Band minimum with Rashba spin–orbit coupling, in a hexagonal lattice with plane group p6

A spin-½ particle in the infinite plane has H = p² + 0.3 p₁σy − 0.3 p₂σx + V, where p₁ and p₂ are the components of −i∇ along ∇x and across it (on the side of ∇y), and

V = 0.4 C₁ + 0.2 C₂ + 0.2 C₃
C₁ = cos x + cos y + cos(x − y)
C₂ = cos(3x − y) + cos(2x − 3y) + cos(x + 2y)
C₃ = cos 3x + cos 3y + cos(3x − 3y)

The coordinates are the phases bᵢ·r of the cell's reciprocal basis, so ∇² = ∂x² + ∂x∂y + ∂y², with energies in units of ħ²b₁²/2m. Reciprocal vectors G = (h, j) have integer entries, and |G|² = h² + hj + j². Bound its least energy E₁ over all Bloch vectors.

Bounds are rounded outwards (lower ones down, upper ones up), and squared distances are rounded up. Percentages come from the printed numbers.

Term by term V ≥ −(0.4×3 + 0.2×3 + 0.2×3) = −2.4, and subdividing the cell proves V ≥ v = −0.945. First bound E₀, the least energy of p² + V, whose eigenfunction is positive and so fully symmetric.

function | t = p² | mean square
f₁ = 1 | 0 | 1
f₂ = cos x + cos y + cos(x − y) | 1 | 3/2
f₃ = cos(2x − y) + cos(x − 2y) + cos(x + y) | 3 | 3/2
f₄ = cos 2x + cos 2y + cos(2x − 2y) | 4 | 3/2
f₅ = cos(3x − y) + cos(2x − 3y) + cos(x + 2y) | 7 | 3/2
f₆ = cos(3x − 2y) + cos(2x + y) + cos(x − 3y) | 7 | 3/2
f₇ = cos 3x + cos 3y + cos(3x − 3y) | 9 | 3/2
f₈ = cos(4x − 2y) + cos(2x − 4y) + cos(2x + 2y) | 12 | 3/2
f₉ = cos(4x − y) + cos(3x − 4y) + cos(x + 3y) | 13 | 3/2
f₁₀ = cos(4x − 3y) + cos(3x + y) + cos(x − 4y) | 13 | 3/2
f₁₁ = cos 4x + cos 4y + cos(4x − 4y) | 16 | 3/2

C₁f₁ = f₂
C₂f₁ = f₅
C₃f₁ = f₇
Vf₁ = 0.4 f₂ + 0.2 f₅ + 0.2 f₇
C₁f₂ = (3/2) f₁ + f₂ + f₃ + (1/2) f₄
C₂f₂ = (1/2) f₃ + (1/2) f₄ + (1/2) f₆ + (1/2) f₇ + (1/2) f₈ + (1/2) f₉
C₃f₂ = (1/2) f₄ + (1/2) f₅ + (1/2) f₆ + (1/2) f₉ + (1/2) f₁₀ + (1/2) f₁₁
Vf₂ = 0.6 f₁ + 0.4 f₂ + 0.5 f₃ + 0.4 f₄ + 0.1 f₅ + 0.2 f₆ + 0.1 f₇ + 0.1 f₈ + 0.2 f₉ + 0.1 f₁₀ + 0.1 f₁₁

Orthogonal to f₁ and f₂, p² + V ≥ t + v ≥ 3 − 0.945 = 2.055. So E = −0.183 is a lower bound if the Schur complement of p² + V − E on f₁ and f₂ is nonnegative. Each other function lowers that by at most the product of its couplings over t + v − E, which leaves [[a, b], [b, c]], with
a = 0.183 − 0.06/6.238 − 0.06/8.238 ≥ 0.166
c = 2.3745 − 0.375/2.238 − 0.24/3.238 − 0.075/6.238 − 0.015/8.238 − 0.015/11.238 − 0.075/12.238 − 0.015/15.238 ≥ 2.1105
|b| = |0.6 − 0.03/6.238 − 0.03/8.238| ≤ 0.5916
As a > 0 and ac ≥ b², E₀ ≥ −0.183. From above, f₁ + u f₂ has energy (1.2 u + 2.1 u²)/(1 + 1.5 u²), and u = −0.26 gives E₀ ≤ −0.154. More functions give −0.17576 ≤ E₀ ≤ −0.17575.

Without V the least energy is min [p² − 0.3 |p|] = −0.0225, so E₁ ≥ −0.9675. Multiplying the minimizing spinor plane wave by that eigenfunction gives E₁ ≤ E₀ − 0.0225 ≤ −0.1982. Completing squares, H = (p₁ + 0.15σy)² + (p₂ − 0.15σx)² − 0.045 + V. A gauge field, even a matrix one, can't bring the kinetic energy below that of the spinor's modulus, so this diamagnetic inequality gives E₁ ≥ E₀ − 0.045 ≥ −0.2208. Or give a share s of p² to the spin terms and the rest to V, and add the two parts' least energies. These rows include the best of s = 0.1, 0.2, …, 0.9:

s | spin part ≥ | lattice part ≥ | E₁ ≥
0.1 | −0.2250 | −0.1886 | −0.4136
0.3 | −0.0750 | −0.2206 | −0.2956
0.5 | −0.0450 | −0.2660 | −0.3110

V's symmetries, with the spin turned to match, and time reversal leave 1/6 of the zone, a triangle with corners Γ = (0, 0), K′ = (2/3, −1/3) and K = (1/3, 1/3). Keep 218 spinor waves, and use H ≥ p² − 0.3 |p| − 0.945 on the rest, with |p| ≥ |G| − max |k|, in a Schur complement at energy 0.4, to get a lower matrix. Cut the domain into cells, and let μ be the lower matrix's least eigenvalue at k, which is at most the lowest band there. For any point c, μ − |k − c|² is concave in k, so its least value at the corners bounds the whole cell. With rounded entries, eight triangles give E₁ ≥ −0.2125:

corners | μ there | c | squared distance to c | least difference
Γ, (1/6, −1/12), (1/6, 1/6) | −0.1833, −0.2021, −0.1872 | (0.16, 0.02) | 0.0292, 0.0101, 0.0226 | −0.2125
(1/6, −1/12), (1/4, 0), (1/6, 1/6) | −0.2021, −0.1941, −0.1872 | (0.17, 0.01) | 0.0091, 0.0057, 0.0241 | −0.2113
(1/6, −1/12), (1/3, −1/6), (1/4, 0) | −0.2021, −0.1872, −0.1941 | (0.19, −0.06) | 0.0017, 0.0167, 0.0108 | −0.2049
(1/6, 1/6), (1/3, −1/6), (1/3, 1/12) | −0.1872, −0.1872, −0.1597 | (0.25, 0) | 0.0209, 0.0209, 0.0209 | −0.2081
(1/6, 1/6), (1/3, 1/12), K | −0.1872, −0.1597, −0.1139 | (0.18, 0.18) | 0.0006, 0.0181, 0.0706 | −0.1878
(1/3, −1/6), (1/2, 0), (1/3, 1/12) | −0.1872, −0.1066, −0.1597 | (0.33, −0.1) | 0.0043, 0.0559, 0.0343 | −0.1940
(1/3, −1/6), K′, (1/2, 0) | −0.1872, −0.1139, −0.1066 | (0.35, −0.18) | 0.0003, 0.0753, 0.0819 | −0.1892
(1/3, 1/12), (1/2, 0), K | −0.1597, −0.1066, −0.1139 | (0.33, 0.12) | 0.0013, 0.0229, 0.0463 | −0.1610

Ritz's value at about (0.090, 0.086), found by the bisection below, gives E₁ ≤ −0.202088. The slack is the distance to the best upper bound, as a share of E₀ − E₁ ≈ 0.0263. Now bisect the worst cell repeatedly, each half keeping its parent's bound if that is better. Here the corner values and distances aren't rounded.

method | E₁ ≥ | slack | time
diamagnetic | −0.2208 | 71% | –
sharing, s = 0.3 | −0.2956 | 356% | –
one triangle | −0.2530 | 194% | 55 ms
eight triangles | −0.2112 | 35% | 0.6 s
30 triangles | −0.20302 | 3.5% | 2.2 s
120 triangles | −0.202123 | 0.13% | 8.7 s
500 triangles | −0.202091 | 0.011% | 39 s

So −0.202091 ≤ E₁ ≤ −0.202088. At Γ the band is at least −0.1833, so the minimum isn't there. The spin terms gain between 1.17 and 1.18 times what they do without V. At other couplings:

spin–orbit terms times | E₀ − E₁ | without V | a near-best k
0.5 | [0.0065, 0.0066] | 0.0056 | (0.05, 0.03)
1 | [0.0263, 0.0264] | 0.0225 | (0.09, 0.09)
1.5 | [0.0600, 0.0602] | 0.0506 | (0.27, −0.14)